Weighted Anderson clusters for a spin-½ Heisenberg strip with five sites, one hexagon and one pendant spin per cell

Each cell n ∈ ℤ has spins aₙ, bₙ, cₙ, dₙ and fₙ of length ½ (ħ = 1), and

H = Σₙ [aₙ·bₙ + aₙ·cₙ + cₙ·aₙ₊₁ + bₙ·dₙ + dₙ·bₙ₊₁ + dₙ·fₙ].

Bound the ground-state energy per cell, e, by sharing each coupling among its copies in a finite cluster, equally and then optimally.

Gaps and percentage ranges come from the printed, rounded bounds, and the ranges are rounded outwards (lower ends down, upper ends up).

If the translates of K add up to H, then e is at least K's lowest level. All bounds are verified and rounded outwards. On the consecutive sites b₁, c₁, d₁, f₁, a₂, b₂, c₂ (written b₁…c₂), equal shares give

K = a₂·b₂ + a₂·c₂ + c₁·a₂ + b₁·d₁ + d₁·b₂ + d₁·f₁.

The sectors of K begin at −2.273 for total spin ½ (14 multiplets), −2.4541 for 3/2 (14), −0.707 for 5/2 (6) and 1.5 for 7/2 (1). The lowest is a root of 16λ⁴ + 32λ³ − 32λ² − 36λ − 3. So e ≥ −2.455.

On a₁…c₂, equal shares give

K = (1/2) (a₁·b₁ + a₂·b₂ + a₁·c₁ + a₂·c₂) + c₁·a₂ + b₁·d₁ + d₁·b₂ + d₁·f₁.

The sectors of K begin at −2.355 for total spin 0 (14 multiplets), −2.4921 for 1 (28), −2.003 for 2 (20), −0.561 for 3 (7) and 1.5 for 4 (1). So e ≥ −2.493.

The lowest multiplet has ⟨a₁·b₁⟩ = −0.51 and ⟨a₂·b₂⟩ = −0.27; ⟨a₁·c₁⟩ = −0.337 and ⟨a₂·c₂⟩ = −0.327. To first order, moving part of a positive coupling to a copy with a higher mean raises the level. Optimizing and rounding gives

K = 0.1 a₁·b₁ + 0.9 a₂·b₂ + 0.2 a₁·c₁ + 0.8 a₂·c₂ + c₁·a₂ + b₁·d₁ + d₁·b₂ + d₁·f₁.

The sectors of K begin at −2.239 for total spin 0, −2.44503 for 1, −2.282 for 2, −0.629 for 3 and 1.5 for 4. So e ≥ −2.446. This cluster's −2.445 in the table below uses the shares before rounding.

Matrix-product states of bond dimension χ give e ≤ −2.023 (χ = 2), −2.285 (χ = 4), −2.306 (χ = 8) and −2.311 (χ = 16 to 48). For 12 of the 32 clusters tried, picked by their results, the table has the lower bound with equal shares, that level's total spin, and the bound with optimized shares. A gap is the distance to −2.311 as a fraction of |e| ≈ 2.311.

cluster | spins | states | equal shares | total spin | gap | optimized | gap | time
b₁…c₂ | 7 | 128 | −2.455 | 3/2 | 6.2% | −2.455 | 6.2% | 0.02 s
a₁…c₂ | 8 | 256 | −2.493 | 1 | 7.9% | −2.445 | 5.8% | 0.06 s
b₁…d₂ | 8 | 256 | −2.491 | 1 | 7.8% | −2.446 | 5.8% | 0.04 s
c₁…f₂ | 8 | 256 | −2.528 | 1 | 9.4% | −2.528 | 9.4% | 0.02 s
d₁…a₃ | 8 | 256 | −2.714 | 0 | 17% | −2.714 | 17% | 0.02 s
f₁…b₃ | 8 | 256 | −2.595 | degenerate | 12% | −2.595 | 12% | 0.02 s
b₁…f₂ | 9 | 512 | −2.481 | 3/2 | 7.4% | −2.428 | 5.1% | 0.07 s
a₁…f₂ | 10 | 1024 | −2.574 | 1 | 11% | −2.420 | 4.7% | 0.1 s
c₁…c₃ | 11 | 2048 | −2.471 | 3/2 | 6.9% | −2.388 | 3.3% | 0.2 s
b₁…c₃ | 12 | 4096 | −2.392 | 2 | 3.5% | −2.365 | 2.3% | 0.2 s
a₁…c₃ | 13 | 8192 | −2.418 | 3/2 | 4.6% | −2.360 | 2.1% | 0.7 s
b₁…f₃ | 14 | 16384 | −2.410 | 2 | 4.3% | −2.359 | 2.1% | 2 s

So −2.359 ≤ e ≤ −2.311. The lower bound comes from the row b₁…f₃, whose shares are listed below. The cluster d₁…a₃, which cuts c₁·a₂, b₁·d₁ on the left and a₃·b₃, a₃·c₃, d₂·b₃ on the right, leaves an optimized gap of 0.403, which is 3.0 times the 0.134 of a₁…c₂, which cuts c₀·a₁, d₀·b₁ on the left and c₂·a₃, b₂·d₂ on the right.

On b₁…f₃, the rounded shares below, listed from left to right, prove e ≥ −2.359. At the optimum, some state of the lowest level gives all copies of a term one mean. The means are uncertified.

term | copies' means at equal shares | new shares | common mean at the optimum | trial state
aₙ·bₙ | −0.32, −0.31 | 0.61, 0.39 | −0.340 | −0.360
aₙ·cₙ | −0.37, −0.50 | 0.65, 0.35 | −0.417 | −0.396
cₙ·aₙ₊₁ | −0.49, −0.37 | 0.46, 0.54 | −0.419 | −0.396
bₙ·dₙ | −0.41, −0.26, −0.25 | 0.26, 0.62, 0.12 | −0.336 | −0.317
dₙ·bₙ₊₁ | −0.40, −0.43 | 0.51, 0.49 | −0.339 | −0.317
dₙ·fₙ | −0.41, −0.45, −0.66 | 0.39, 0.56, 0.05 | −0.507 | −0.525

The classical energy is −1.5, so fluctuations deepen it by 54.0 to 57.3%. Linear spin-wave theory gives −2.2442, above [−2.359, −2.311].

With coupling J on dₙ·fₙ, the cluster a₁…c₂ has these rounded best shares. The upper bounds use χ ≤ 16.

J | equal-share bound | shares of aₙ·bₙ | aₙ·cₙ | e ≥ | e ≤
0.25 | −2.261 | 0.1, 0.9 | 0.2, 0.8 | −2.212 | −1.998
0.5 | −2.311 | 0.1, 0.9 | 0.2, 0.8 | −2.266 | −2.081
1.5 | −2.752 | 0.1, 0.9 | 0.2, 0.8 | −2.700 | −2.596
2 | −3.056 | 0.1, 0.9 | 0.2, 0.8 | −3.000 | −2.914